Two strictly correlated electrons in a triple dot

In the continuous plane, the density ρ is a sum of normalized Gaussians ∝ exp(−a|r − R|²) with centres R on the z axis: weight 0.25 with a = 1 at z = 0, weight 1.5 with a = 1 at z = 2.5 and weight 0.25 with a = 1 at z = 4. At distance d the two electrons repel with 1/d. V is the least mean repulsion of any plan, a joint distribution of their positions with density ρ.

Bounds on V are rounded outwards (lower ones down, upper ones up). Percentages come from the printed numbers.

Let s be the distance from the z axis. Each electron has ⟨z⟩ = 2.375, a variance of 1.55 in z, and ⟨s²⟩ = 0.500. The mean d² is at most 4(1.55 + 0.500), which would need a fixed centre of mass. As 1/d is falling and convex in d², V ≥ 0.349, which misses by 19% of V (in percentages, the best upper bound below stands for V). Independent electrons would repel by 0.981 (uncertified).

Putting them on opposite sides of the axis keeps ρ and maximizes d² = (z − z′)² + (s + s′)², which leaves a transport problem in the half-plane of (z, s). On a mesh, a plan that pairs cells gives an upper bound. A bilinear Kantorovich potential with u(r) + u(r′) ≤ 1/d everywhere gives V ≥ ∫ρu. Both allow for the curvature of 1/d, at most 2/d³, inside the cells, and for the density beyond the mesh.
cells | V ≥ | V ≤ | gap/V | time
18×6 | 0.388 | 0.442 | 12% | 0.2 s
30×10 | 0.4215 | 0.4348 | 3.1% | 0.3 s
48×16 | 0.4290 | 0.4329 | 0.90% | 2 s
72×24 | 0.43081 | 0.43228 | 0.34% | 15 s
108×36 | 0.43140 | 0.43202 | 0.14% | 220 s

Moving the dots, with their shapes fixed (72×24 cells):
centres | V ≥ | V ≤
0, 0.625, 1 | 0.5487 | 0.5510
0, 1.25, 2 | 0.5095 | 0.5114
0, 3.75, 6 | 0.3780 | 0.3795

The rest is uncertified, from the finest mesh. For an electron at a given z, the table has the density per unit length, the mean number to its left, its partner's mean position and distance, u on and off the axis, and half the Hartree potential on the axis, which an independent partner would give. Only the potentials' slopes are comparable.
z | per length | number to the left | partner's z | distance | u, s = 0 | u, s = 0.6 | ½v_H
−0.5 | 0.11 | 0.06 | 2.6 | 3.3 | −0.076 | −0.083 | 0.48
0 | 0.14 | 0.13 | 2.8 | 3.0 | −0.022 | −0.032 | 0.57
0.5 | 0.13 | 0.19 | 3.0 | 2.6 | 0.044 | 0.029 | 0.64
1 | 0.14 | 0.26 | 3.1 | 2.3 | 0.130 | 0.106 | 0.77
1.5 | 0.33 | 0.36 | 3.3 | 2.1 | 0.237 | 0.200 | 1.01
2 | 0.66 | 0.61 | 3.6 | 2.1 | 0.348 | 0.296 | 1.31
2.5 | 0.86 | 1.00 | 1.3 | 2.7 | 0.406 | 0.350 | 1.48
3 | 0.71 | 1.41 | 1.3 | 2.3 | 0.354 | 0.311 | 1.36
3.5 | 0.42 | 1.69 | 1.8 | 2.1 | 0.262 | 0.220 | 1.09
4 | 0.23 | 1.85 | 2.0 | 2.2 | 0.148 | 0.120 | 0.83
4.5 | 0.13 | 1.94 | 2.2 | 2.5 | 0.050 | 0.033 | 0.63

The plan has a correlation coefficient of −0.35 along the axis and −0.72 across it. Its mean d² is 5.903, against the limit of 8.20, and d has mean 2.386 and spread 0.46. With 1.57 electrons below z = 3.25, both lie on one side of it with probability 0.57; the least possible is 0.57, and independence gives 0.66.